Making a bootstrap see the offset charge of a Cooper-pair box with Josephson energy −2 cos φ + 0.25 cos 3φ

An island has H = 4(n − g)² + V in units of e²/2C, with V = −2 cos φ + 0.25 cos 3φ and offset charge g = 0.5. The phase has period 2π, and n = −i d/dφ counts Cooper pairs, with no cut-off. Bound the ground energy E₀.

Bounds, including those on the charging energy, ε and the shift, are rounded outwards (lower ones down, upper ones up). Gaps and percentages come from the printed numbers.

The charging energy is 4n² − 4n + 1. With u = exp(iφ), n − g has the same commutators as n, so squares alone can't prove more than the ground energy at g = 0. But charges are integers, which makes P = n(n − 1) nonnegative.

Subtracting
  2.7n(n − 1)
leaves the charging energy 1.3n² − 1.3n + 1, which is at least 0.675 for all real n. Its offset can only raise the energy, so E₀ ≥ 0.675 + min ε, where ε is the local energy of any exp F under 1.3n² + V. Take
  F = 0.75 cos φ − 0.02 cos 3φ
  ∂F = −0.75 sin φ + 0.06 sin 3φ
  ε = −0.367965 − 1.025 cos φ + 0.424125 cos 2φ + 0.016 cos 3φ − 0.0585 cos 4φ + 0.00234 cos 6φ
A sum of squares proves ε ≥ −1.08, so E₀ ≥ −0.405. On the charge states −1, 0, 1, 2,
  H = [9, −1, 0, 0.125; −1, 1, −1, 0; 0, −1, 1, −1; 0.125, 0, −1, 9],
and the vector (0.11, 1, 1, 0.11) gives E₀ ≤ −0.10827.

Level L imposes ⟨O†O⟩ ≥ 0 on products of up to L of V's exponentials, or up to L − 1 and one charge, and ⟨O†PO⟩ ≥ 0 on products of up to L − 1. The duals are checked exactly. The gap is the distance to the best upper bound, relative to the shift E₀(g) − E₀(0) ≈ 0.346.

L | free moments | lower bound without P | with P | gap | seconds
1 | 9 | −0.70 | −0.42 | 0.90 | 0.02
2 | 26 | −0.4545 | −0.1147 | 0.018 | 0.04
3 | 44 | −0.45445950 | −0.10863628 | 1.1×10⁻⁶ | 0.1

A trial state with |n| ≤ 30 gives E₀ ≤ −0.10863589. At g = 0, the last bound without P and a similar trial state put E₀(0) in [−0.45445950, −0.45445949], so the shift lies in [0.34582321, 0.34582361]. At level 2 the heaviest term with P is about 2.7 O†PO, with O ≈ 1 − 0.1u − 0.1u⁻¹, rounded to tenths and without any smaller terms.

kept at level 2 (selected cases) | lower bound | part of the full gain
no P | −0.4545 | 0%
only ⟨P⟩ ≥ 0 | −0.2498 | 60.2%
everything | −0.1147 | 100%

The last optimum without P has ⟨n⟩ = g and ⟨n(n − 1)⟩ = −0.16, which no integer charge allows.

As the offset varies:

g | E₀, from level 2 and a trial state
0.1 | [−0.4319, −0.4286]
0.2 | [−0.3609, −0.3559]
0.3 | [−0.2584, −0.2522]
0.4 | [−0.1597, −0.1522]